He⁺ in a hard sphere with a transverse electric field and a magnetic field

In atomic units and without spin, H = ½(p + A)² − 2/r + 0.4x, with A = 0.2(−y, x, 0), in the continuum ball r < 3, with ψ = 0 at its wall. Enclose E, the lowest level with even parity in z. Levels are counted within that sector.

Bounds are rounded outwards (lower ones and floors down, upper ones up). Gaps come from the printed numbers.

Split off U = 0.4x + 0.02(x² + y²), which is at least −1.2 in the ball. The rest, including 0.2L_z, separates, and local energies bound its first levels:
level | orbital (m) | at least | with U = −1.2
1 | 1s | −1.998 | −3.198
2 | 2p (−1) | −0.423 | −1.623
3 | 2p (1) | −0.023 | −1.223
4 | 2s | 0.050 | −1.150
5 | 3d (−2) | 0.321 | −0.879
6 | 3d (0) | 0.721 | −0.479

Try f = (3 − r)Y(0, 0), where Y(ℓ, m) are normalized spherical harmonics with Condon–Shortley signs.
  xY(0, 0) = r[−(√6/6)Y(1, 1) + (√6/6)Y(1, −1)], and ⟨r⟩ = 3/2.
  (x² + y²)Y(0, 0) = r²[(2/3)Y(0, 0) − (2√5/15)Y(2, 0)], and ⟨r²⟩ = 18/7.
With ⟨½p²⟩ = 5/9 and ⟨1/r⟩ = 5/6, E ≤ 5/9 − 5/3 + 6/175 ≤ −1.076, and the variance is 1.532. Temple's bound E ≥ ⟨H⟩ − variance/(ρ − ⟨H⟩) needs a floor ρ under level 2 but above ⟨H⟩, and −1.623 is too low.

To raise it, replace U by sU − 1.2(1 − s), so that every level rises with s. A floor ρ for one level then stays valid at larger s. There, each negative root of (H − ρ)v = μ(H − ρ)²v in a basis gives a floor ρ + 1/μ for one of the levels below (Lehmann). With 455 polynomials, and each s chosen beforehand from their Ritz values:
s | floor used | new floors, from level 1 | seconds, given the matrices
0.3 | −0.479 for level 6 | −2.837, −1.270, −0.894, −0.735, −0.508 | 0.07
0.4 | −0.508 for level 5 | −2.717, −1.161, −0.791, −0.591 | 0.06
0.55 | −0.591 for level 4 | −2.538, −1.004, −0.638 | 0.06
0.9 | −0.638 for level 3 | −2.126, −0.667 | 0.06
With ρ = −0.667 as the floor for level 2, the single function f gives about −1.0768 − 1.532/0.4098, so E ≥ −4.9. Four orthogonal functions, each normalized, do better:
function | row of H | row of H² | coefficient
(3 − r)Y(0, 0) | −1.077, 0.905, −0.262, 0.262 | 2.692, −1.827, 0.069, −0.174 | 5
(3 − r)(r − 3/2)Y(0, 0) | 0.905, 0.040, −0.173, 0.173 | −1.827, 4.950, −0.511, 0.441 | −1
r(3 − r)Y(1, 1) | −0.262, −0.173, 0.260, 0 | 0.069, −0.511, 1.040, −0.120 | 1
r(3 − r)Y(1, −1) | 0.262, 0.173, 0, −0.140 | −0.174, 0.441, −0.120, 0.992 | −1
That mixture has ⟨H⟩ ≈ −40.363/28 ≈ −1.442, ⟨H²⟩ ≈ 97.126/28 ≈ 3.469 and variance 1.39, so −3.3 ≤ E ≤ −1.4.

Lehmann's lower bound is Temple's for the best mixture. Here it and Ritz's upper bound use polynomials in r, x, y and z that vanish at the wall, and Δ ≈ 1.43 is the distance to level 2.
degree | functions | Lehmann from −1.623 | Lehmann from −0.667 | Ritz | gap/Δ | seconds, given the matrices
1 | 1 | no bound | −4.9 | −1.0 | 2.7 | 0.003
2 | 4 | no bound | −3.3 | −1.6 | 1.2 | 0.003
3 | 10 | −7.5 | −2.85 | −1.89 | 0.67 | 0.003
4 | 20 | −3.4 | −2.35 | −1.99 | 0.25 | 0.003
5 | 35 | −2.18 | −2.053 | −2.006 | 0.033 | 0.004
7 | 84 | −2.00879 | −2.00823 | −2.00800 | 1.6e-4 | 0.007
9 | 165 | −2.0080105 | −2.00800947 | −2.00800907 | 2.8e-7 | 0.02

The best function has ⟨x⟩ ≈ −0.105 (f has 0) and ⟨x² + y²⟩ ≈ 0.508 (f has 1.71), and its largest weights are 0.9883 on Y(0, 0), 0.0070 on Y(1, −1), 0.0045 on Y(1, 1), 8.9e-5 on Y(2, −2) and 3.0e-5 on Y(2, 2) (uncertified).

Scaling the applied fields:
factor | steps in s | level 2's floor before | after | lower | upper
0.1 | 0 | −0.363 | −0.363 | −1.99722 | −1.99721
0.3 | 2 | −0.643 | −0.383 | −1.99808 | −1.99807
0.7 | 3 | −1.203 | −0.550 | −2.00240 | −2.00239
1 | 4 | −1.623 | −0.667 | −2.00801 | −2.00800
1.3 | 5 | −2.043 | −0.710 | −2.01583 | −2.01582